The band edge of a layered potential

(a) A particle on the line has H = −d²/dx² + V (ħ²/2m = 1). V is periodic, and each period has layers of widths w = (1/2, 1/4, 1/4) and heights h = (0, 10, 1). Enclose the bottom E₀ of the spectrum.
(b) As in (a), with h = (0, 10, 8).

Bounds are rounded outwards (lower ones down, upper ones up), the free gap is rounded down, and the rank-one test's sum is rounded up. Percentages come from the rounded numbers as printed.

(a) The bottom belongs to a periodic function, and H ≥ V + W′ − W² for any W. The mean of V is μ = (5/2 + 1/4) = 11/4, an upper bound. With W′ = μ − V, W passes the interfaces at 0, 11/8, −7/16, 0 plus a constant, so centring it gives E₀ ≥ 11/4 − (29/32)² = 1975/1024 > 1.9287.

On one period −d²/dx² ≥ Δ(1 − |1⟩⟨1|), with Δ ≤ 4π²/(Σw)², the free gap, and |1⟩ the normalized constant. By Cauchy–Schwarz, H ≥ E if E < Δ and Σw/(h + Δ − E) ≤ Σw/Δ. Here 4π² > 39 = Δ, and E = 7/3 passes the rank-one test: 3/220 + 3/560 + 3/452 ≤ 0.025631 ≤ 1/39. So E₀ ≥ 7/3 > 2.3333.

For an upper bound let g be periodic with mean zero and g″ = V − μ, so that ∫Vg = −∫g′². At depth t in each layer, the first-order correction is
  g = 9/128 + 13t/32 − 11t²/8: ∫g′² = 727/6144, ∫g² = 1373/491520
  g = −9/128 − 31t/32 + 29t²/8: ∫g′² = 853/12288, ∫g² = 6751/1966080
  g = −11/128 + 27t/32 − 7t²/8: ∫g′² = 1249/12288, ∫g² = 1009/1966080
In all ∫g′² = 889/3072, ∫g² = 3313/491520 and ∫(V − μ)g² = 2673/163840. So 1 + g gives E₀ ≤ 11/4 + (−889/3072 + 2673/163840)/(1 + 3313/491520) < 2.4788.

So 2.3333 ≤ E₀ ≤ 2.4788, a gap of 53% of the depth below V's mean (0.272). Numerically (uncertified) E₀ ≈ 2.47756. On the same scale the lower bounds 1.9287 and 2.3333 miss it by 202% and 53%, and the upper bounds 2.7500 and 2.4788 by 100% and 0.46%.

(b) The mean of V is μ = (5/2 + 2) = 9/2, an upper bound. With W′ = μ − V, W passes the interfaces at 0, 9/4, 7/8, 0 plus a constant, so centring it gives E₀ ≥ 9/2 − (9/8)² = 207/64 > 3.23437.

Here 4π² > 39 = Δ, and E = 99/25 passes the rank-one test: 25/1752 + 25/4504 + 25/4304 ≤ 0.025629 ≤ 1/39. So E₀ ≥ 99/25 = 3.96.

At depth t in each layer, the first-order correction is
  g = 1/64 + 17t/16 − 9t²/4: ∫g′² = 109/512, ∫g² = 653/122880
  g = −1/64 − 19t/16 + 11t²/4: ∫g′² = 313/3072, ∫g² = 527/163840
  g = −9/64 + 3t/16 + 7t²/4: ∫g′² = 349/3072, ∫g² = 353/163840
In all ∫g′² = 329/768, ∫g² = 1313/122880 and ∫(V − μ)g² = 27/20480. So 1 + g gives E₀ ≤ 9/2 + (−329/768 + 27/20480)/(1 + 1313/122880) < 4.07745.

So 3.96000 ≤ E₀ ≤ 4.07745, a gap of 28% of the depth below V's mean (0.423). Numerically (uncertified) E₀ ≈ 4.077080. On the same scale the lower bounds 3.23437 and 3.96000 miss it by 199% and 28%, and the upper bounds 4.50000 and 4.07745 by 100% and 0.087%.